Closed-walk bounds for the Γ-matrix Kitaev model on a five-coordinated tetragonal net, K = (1, 1, 1)

Spins 3/2, each with five anticommuting Hermitian matrices Γ that square to 1, sit on an infinite five-coordinated tetragonal net. Its 3D cell has eight sites (A1 to A8), and A1(0,0,1) is A1 shifted by (0,0,1) cells. Each cell's 20 bonds form three symmetry classes:
class 1, K₁ = 1: A1–A1(0,0,1), A2–A2(0,0,1), A3–A3(0,0,1), A4–A4(0,0,1), A5–A5(0,0,1), A6–A6(0,0,1), A7–A7(0,0,1), A8–A8(0,0,1) (making chains)
class 2, K₂ = 1: A1–A3, A1–A6, A2–A4, A2–A7, A3–A5, A4–A8, A5–A6, A7–A8 (making squares)
class 3, K₃ = 1: A1–A2, A3–A4(−1,0,−1), A5–A8(−1,−1,0), A6–A7(0,−1,−2) (making dimers)
A site uses a different Γ for each of its bonds in H = Σ K ΓᵢΓⱼ. Bound the ground-state energy per site, e, without assuming a flux sector.

Bounds are rounded outwards (lower ones down, upper ones up). Gaps come from the printed bounds.

Kitaev's mapping turns H into free Majorana fermions with conserved bond signs uᵢⱼ = −uⱼᵢ = ±1. For the best signs, e = −⟨|ε|⟩/2, averaged over the eigenvalues ε of Mᵢⱼ = iKuᵢⱼ. Row sums show |ε| ≤ 5. The moments μₙ = ⟨εⁿ⟩ count closed walks, and odd loops cancel against their reverses. Let w₁, w₂, w₃ be the mean product of iu around these loops, from −1 (π flux) to 1:
w₁: A1–A3–A3(0,0,1)–A1(0,0,1), eight squares a cell
w₂: A1–A2–A2(0,0,1)–A1(0,0,1), four squares a cell
w₃: A1–A3–A5–A6, two squares a cell
With ΣK² = 5 at A1,
  μ₂ = 5
  μ₄ = 45 + 8w₁ + 4w₂ + 2w₃
  μ₆ = 485 + 192w₁ + 96w₂ + 48w₃ + 90v
where −1 ≤ v ≤ 1 averages the 60 further loops a cell that 6 steps can trace.

Cauchy–Schwarz gives e ≥ −√μ₂/2 ≥ −1.1181. An even polynomial that touches t = |ε| from above at 2 and 3 uses more:
  1116 + 583t² − 32t⁴ + t⁶ − 1500t = (t − 2)²(t − 3)²(31 + 10t + t²) ≥ 0.
Averaging gives 1500⟨|ε|⟩ ≤ 3076 − 64w₁ − 32w₂ − 16w₃ + 90v, which is at most 3278, at w₁ = −1, w₂ = −1, w₃ = −1 and v = 1. So e ≥ −1639/1500 > −1.0927.

For a trial sector, take u = 1 along each bond as listed, but −1 on A1–A1(0,0,1), A4–A4(0,0,1), A5–A5(0,0,1), A7–A7(0,0,1) and A4–A8, repeated in every cell. Then w₁ = −1, w₂ = −1 and w₃ = −1, and this sector has μ₄ = 31 and μ₆ = 215. Hölder's inequality gives e ≤ −√(μ₂³/μ₄)/2 ≤ −1.0040, and polynomials under |ε| of degree 8 and 32 give −1.0574 and −1.0747. An uncertified band sum is −1.0750.

Any even polynomial above |ε| on [0, 5] bounds e from below once every loop is given its worst flux. A linear program picks one of each degree, and Sturm's theorem checks it. The last two columns describe the uncertified optimum, and like the gap they use the loop relations.
degree | loop types | e ≥ | with loop relations | relative gap to −1.0747 | touches at t | w₁, w₂, w₃
2 | 0 | −1.1181 | −1.1181 | 4.0% | 2.2 | –
4 | 3 | −1.1050 | −1.1050 | 2.8% | 2.2, 5.0 | −1, −1, −1
6 | 9 | −1.0925 | −1.0817 | 0.65% | 1.6, 2.8 | −0.99, −0.99, −0.99
8 | 39 | −1.0925 | −1.0805 | 0.54% | 1.5, 2.7, 5.0 | −1, −1, −1
10 | 245 | −1.0925 | −1.0778 | 0.29% | 1.4, 2.5, 3.4 | −0.99, −0.99, −0.99
The 7228 loop relations at degree 10 are among the linear inequalities that follow when two loops' signs fix that of a third.

The best lower bound is the table's entry for degree 10 with loop relations, from a separate polynomial that isn't printed. So −1.0778 ≤ e ≤ −1.0747. At degree 10 with the loop relations, w₁ ≥ −0.9 would force e ≥ −1.0743, so over 95% of those squares have π flux; and w₂ ≥ −0.84 would force e ≥ −1.0744, so over 92% of those squares have π flux; and w₃ ≥ −0.72 would force e ≥ −1.0746, so over 86% of those squares have π flux.